Two-sided bounds on the π ionization energies of 1,2-dichlorobenzene

1,2-Dichlorobenzene, C₆H₄Cl₂, has the SMILES Clc1ccccc1Cl, whose order numbers its heavy atoms. It is held planar, with these (y, z) in Å and their images under y → −y: Cl1 (−1.58, 2.59), C2 (−0.70, 1.12), C3 (−1.39, −0.09), C4 (−0.70, −1.30). Hydrogens lie on the outer bisectors, with C–H = 1.09 Å. Ĥ is the Coulomb Hamiltonian of 10 π electrons (64 more are frozen) in 8 orbitals: π₁² π₂² π₃² π₄² π₅² of Hartree–Fock (RHF) in cc-pVDZ, and the 3 virtual π combinations closest to the STO-3G space. Its rounded integrals define a finite-basis problem, not the continuum one. Energies are in eV, with totals counted from E(RHF) = −1148.555 Eh. The Fock levels are π₁ −15.66 (22% each on C2 and C7), π₂ −13.40 (43% each on Cl1 and Cl8), π₃ −12.83 (24% each on Cl1 and Cl8), π₄ −9.60 (31% each on C3 and C6), π₅ −9.21 (20% each on C2 and C7), π₆ 5.55 (25% each on C2 and C7), π₇ 5.79 (33% each on C3 and C6) and π₈ 11.81 (19% each on C4 and C5). Percentages are uncertified weights of orbitals on atoms and, below, of vectors in excitations i → a of the RHF determinant (only the largest are listed).

ψ is the lowest of 600 ¹A₁ states (in C₂v). Bound the vertical ionization energies I₁ ≤ I₂ ≤ …, counted within each symmetry, to ²B₁ and ²A₂ states of C₆H₄Cl₂⁺ in the same orbitals, with trial spaces of up to n + 1 holes and n particles (1h, 2h1p, …) and sharp floors under higher levels. Bounds are rounded outwards. Widths are taken from the printed bounds; other table entries, intermediate steps and diagnostics use unrounded values.

As exceptions, the intervals for I + ε and comparisons between bounds come from the printed numbers. In the tables, the Ritz value θ₁ is an upper bound, and so is rounded up.

A converged Temple bound fixes ψ's energy at −1.8384. Counted from there, Ritz values θ_j are upper bounds on I_j. Let W be the Gram matrix of their residuals, with W₁₁ = σ₁². Let β_m be level m + 1, rounded down after an untimed diagonalization and proved by a Cholesky factorization, so that I_(m+1) ≥ β_m. If θ_m < β_m, the eigenvalues of the m×m matrix θ_j δ_jk − W_jk/√((β_m − θ_j)(β_m − θ_k)) are lower bounds on I₁ to I_m (Lehmann; Temple for m = 1).

²B₁ has 1176 states, beginning with 91% π₅ hole, 79% π₃ hole, 68% π₁ hole and 53% π₄ π₅ → π₆, and β₁ = 12.14, β₂ = 14.46 and β₃ = 15.68. The bare π₅ hole has θ = 9.214 + 1.838, and 27% of its variance is from 2h1p terms; its largest part is 11% π₄² π₅ → π₇². At 3h2p, θ₁ = 9.306, θ₂ = 12.257, W₁₁ = 2.923, W₂₂ = 3.950 and |W₁₂| = 0.4674. Temple gives I₁ ≥ 9.306 − 2.923/(12.14 − 9.306) ≈ 8.27. For m = 2 the diagonal is 9.306 − 2.923/5.154 = 8.74 and 12.257 − 3.950/2.203 = 10.46, and the coupling 0.4674/√(5.154×2.203) = 0.139, so I₁ ≥ 8.72 and I₂ ≥ 10.47.
space | size | ms | θ₁ | σ₁ | I₁ ≥ (m = 1) | I₁ ≥ (m = 2) | I₁ ≥ (m = 3) | I₂ without β₁ | I₃ without β₂
1h | 3 | 3 | 11.06 | 6.06 | −22.65 | – | – | ≤ 14.67 | ≤ 17.50
2h1p | 40 | 2 | 10.37 | 5.08 | −4.20 | −17.56 | – | [4.14, 13.53] | ≤ 16.04
3h2p | 236 | 4 | 9.31 | 1.71 | 8.27 | 8.72 | 8.81 | [10.47, 12.26] | [11.14, 14.63]
4h3p | 640 | 23 | 9.26 | 1.08 | 8.85 | 9.02 | 9.05 | [11.58, 12.19] | [12.91, 14.53]
5h4p | 1015 | 90 | 9.2315 | 0.156 | 9.2230 | 9.2268 | 9.2276 | [12.1380, 12.1479] | [14.409, 14.472]
6h5p | 1156 | 140 | 9.2312 | 0.0882 | 9.2285 | 9.2296 | 9.2299 | [12.1432, 12.1476] | [14.447, 14.471]
At 5h4p, m = 3 is 2.2 times as tight as Temple.

²A₂ has 1176 states, beginning with 90% π₄ hole, 88% π₂ hole, 49% π₅² → π₆ and 40% π₄ π₅ → π₇, and β₁ = 12.97, β₂ = 15.23 and β₃ = 16.69. The bare π₄ hole has θ = 9.599 + 1.838, and 29% of its variance is from 2h1p terms; its largest part is 9.4% π₄ π₅² → π₆². At 3h2p, Temple gives I₁ ≥ 9.687 − 1.662²/(12.97 − 9.687) ≈ 8.84.
space | size | ms | θ₁ | σ₁ | I₁ ≥ (m = 1) | I₁ ≥ (m = 2) | I₁ ≥ (m = 3) | I₂ without β₁
1h | 2 | 2 | 11.44 | 5.97 | −11.80 | – | – | ≤ 15.24
2h1p | 40 | 2 | 10.70 | 4.97 | −0.15 | −45.27 | −631 | [5.32, 14.65]
3h2p | 234 | 3 | 9.69 | 1.66 | 8.84 | 9.17 | −12.42 | [10.74, 13.12]
4h3p | 640 | 21 | 9.64 | 0.987 | 9.34 | 9.44 | 9.49 | [12.26, 13.05]
5h4p | 1012 | 88 | 9.6147 | 0.123 | 9.6100 | 9.6119 | 9.6124 | [12.954, 12.975]
6h5p | 1156 | 130 | 9.6145 | 0.0636 | 9.6132 | 9.6137 | 9.6138 | [12.962, 12.975]
At 5h4p, m = 3 is 2.0 times as tight as Temple. At 3h2p, m = 3 is 26 times looser than Temple.

The best bounds, including those from β, compare with Koopmans' theorem (ε is the Fock level, as rounded) as follows, for the distinct tabulated levels enclosed to within 2 eV:
state | largest part | I | width/I | Koopmans' −ε | I + ε
1 ²B₁ | 91% π₅ hole | [9.2299, 9.2312] | 0.014% | 9.21 | [0.0199, 0.0212]
1 ²A₂ | 90% π₄ hole | [9.6138, 9.6145] | 0.0073% | 9.60 | [0.0138, 0.0145]
2 ²B₁ | 79% π₃ hole | [12.1432, 12.1476] | 0.036% | 12.83 | [−0.6868, −0.6824]
2 ²A₂ | 88% π₂ hole | [12.97, 12.975] | 0.039% | 13.40 | [−0.430, −0.425]
3 ²B₁ | 68% π₁ hole | [14.46, 14.471] | 0.076% | 15.66 | [−1.200, −1.189]